Testing the textbook uncertainty estimate for a Coulomb-plus-cubic potential in three dimensions

(a) A particle in three dimensions has H = −∇² + V with V = r³ − 2/r (ħ²/2m = 1). E₀ is its lowest energy with angular momentum ℓ = 2. The kinetic energy here is at least (49/4)/⟨r²⟩. Let C be the minimum over s > 0 of F = 49/(4s²) + V(s). Prove or refute the claim E₀ ≥ C.
(b) As in (a), with V = r³ − 6/r.
(c) As in (a), with V = r³ − 10/r.

Bounds, including those on C, are rounded outwards (lower ones down, upper ones up). Gaps and percentages come from the rounded numbers as printed.

(a) Writing ψ = r²Yf(r), with Y a spherical harmonic, makes f a radial function in 7 dimensions, with ∇²f = f″ + 6f′/r and weight r⁶.

Jensen's inequality would settle it if V were convex in r², but −2/r is concave in it. Here F = s³ − 2/s + 49/(4s²), and
  s²(F − 112/15) = s⁵ − 112s²/15 − 2s + 49/4 = (s − 3/2)²(s³ + 3s² + 27s/4 + 857/672) + (5329/1120)(s − 205/146)² ≥ 0
while F(3/2) = 27/8 − 4/3 + 49/9 = 539/72 < 7.4862. So C is at most that, and at least 112/15 > 7.4666.

For real W(r), integrating ‖f′ + Wf‖² by parts gives H = A†A + U, with A = d/dr + W and U = V + div W − W², where div W = W′ + 6W/r (it is enough to treat f that vanish near r = 0). As A†A ≥ 0, E₀ ≥ inf U, and a number lies under U if the difference can be written with no negative term. With W = kr + b + a/r, U = r³ − k²r² − 2bkr − 2ak − b² + 7k + (−2ab + 6b − 2)/r + (5a − a²)/r², and inf U is largest near a = 0.586, b = −0.946 and k = 2.00. For W = 2r − 1 + 2/(3r),
  div W = 14 − 6/r + 10/(3r²) and W² = 4r² − 4r + 11/3 − 4/(3r) + 4/(9r²)
  U = r³ − 4r² + 4r + 31/3 − 20/(3r) + 26/(9r²)
  r²(U − 377/50) = r⁵ − 4r⁴ + 4r³ + 419r²/150 − 20r/3 + 26/9 = (r − 1)²[r(r − 3/2)² + (r − 13/8)² + 67/1344] + (18/175)(r − 25/18)² ≥ 0
so E₀ ≥ 377/50 = 7.54. That exceeds C, so the claim is true here.

Upper bound. The mean energy of any trial state is at least E₀. The state f = e^(−a²r²/2) has ⟨rⁿ⁺²⟩/⟨rⁿ⟩ = (n + 7)/(2a²) and ⟨r⟩ = 16/(5√π·a), and kinetic energy 7a²/2. So ⟨H⟩ = 7a²/2 + 64/(5√π·a³) − 32a/(15√π), which has a minimum near a = 1.29, and a = 32/25 gives E₀ ≤ 3584/625 + 3125/(512√π) − 1024/(375√π) < 7.6374.

So 7.5400 ≤ E₀ ≤ 7.6374, a gap of 1.7% of the kinetic energy (5.82). Numerically (uncertified) E₀ ≈ 7.63118. On the same scale the lower bound misses it by 1.6%, and the upper by 0.11%. C ≈ 7.48291 lies below the numerical E₀ by 2.5% of that scale.

(b) Jensen's inequality would settle it if V were convex in r², but −6/r is concave in it. Here F = s³ − 6/s + 49/(4s²), and
  s²(F − 117/25) = s⁵ − 117s²/25 − 6s + 49/4 = (s − 7/5)²(s³ + 14s²/5 + 575s/98 + 25/4) + 31s³/2450 + 37s²/3500 ≥ 0
while F(7/5) = 343/125 − 30/7 + 25/4 = 16479/3500 < 4.709. So C is at most that, and at least 117/25 = 4.68.

The state f = e^(−a²r²/2) has ⟨rⁿ⁺²⟩/⟨rⁿ⟩ = (n + 7)/(2a²) and ⟨r⟩ = 16/(5√π·a), and kinetic energy 7a²/2. So ⟨H⟩ = 7a²/2 + 64/(5√π·a³) − 32a/(5√π), which has a minimum near a = 1.38, and a = 4/3 gives E₀ ≤ 56/9 + 27/(5√π) − 128/(15√π) = 56/9 − 47/(15√π) < 4.455. That is less than C, so the claim is false.

A valid lower bound. With W = a, U = r³ − a² + (6a − 6)/r, and inf U is largest near a = 2.34. For W = 2,
  div W = 12/r and W² = 4
  U = r³ − 4 + 6/r
  r(U − 8/3) = r⁴ − 20r/3 + 6 = (r − 6/5)²(r² + 12r/5 + 926/225) + (46/225)(r − 3/5)² ≥ 0
so E₀ ≥ 8/3 > 2.666.

So 2.666 ≤ E₀ ≤ 4.455, a gap of 27% of the kinetic energy (6.68). Numerically (uncertified) E₀ ≈ 4.4120. On the same scale the lower bound misses it by 26%, and the upper by 0.64%. C ≈ 4.7083 lies above the numerical E₀ by 4.4% of that scale.

(c) Jensen's inequality would settle it if V were convex in r², but −10/r is concave in it. Here F = s³ − 10/s + 49/(4s²), and
  s²(F − 26/15) = s⁵ − 26s²/15 − 10s + 49/4 = (s − 4/3)²(s³ + 8s²/3 + 16s/3 + 2/3) + (956/135)(s − 5/4)² ≥ 0
while F(4/3) = 64/27 − 15/2 + 441/64 = 3043/1728 < 1.761. So C is at most that, and at least 26/15 > 1.733.

The state f = e^(−a²r²/2) has ⟨rⁿ⁺²⟩/⟨rⁿ⟩ = (n + 7)/(2a²) and ⟨r⟩ = 16/(5√π·a), and kinetic energy 7a²/2. So ⟨H⟩ = 7a²/2 + 64/(5√π·a³) − 32a/(3√π), which has a minimum near a = 1.49, and a = 3/2 gives E₀ ≤ 63/8 + 512/(135√π) − 16/√π < 0.988. That is less than C, so the claim is false.

A valid lower bound. With W = br + a/r, U = r³ − b²r² + 7b − 2ab − 10/r + (5a − a²)/r², and inf U is largest near a = 0.760 and b = 1.78. For W = 7r/4 + 13/(16r),
  div W = 49/4 + 65/(16r²) and W² = 49r²/16 + 91/32 + 169/(256r²)
  U = r³ − 49r²/16 + 301/32 − 10/r + 871/(256r²)
  r²(U − 35/48) = r⁵ − 49r⁴/16 + 833r²/96 − 10r + 871/256 = (r − 11/12)²[(r − 3/2)²(r + 41/24) + (1/16)(r − 7/4)² + 5/1728] + 7r/2592 + 9217/995328 ≥ 0
so E₀ ≥ 35/48 > 0.729.

So 0.729 ≤ E₀ ≤ 0.988, a gap of 3.3% of the kinetic energy (7.93). Numerically (uncertified) E₀ ≈ 0.8908. On the same scale the lower bound misses it by 2.0%, and the upper by 1.2%. C ≈ 1.7527 lies above the numerical E₀ by 11% of that scale.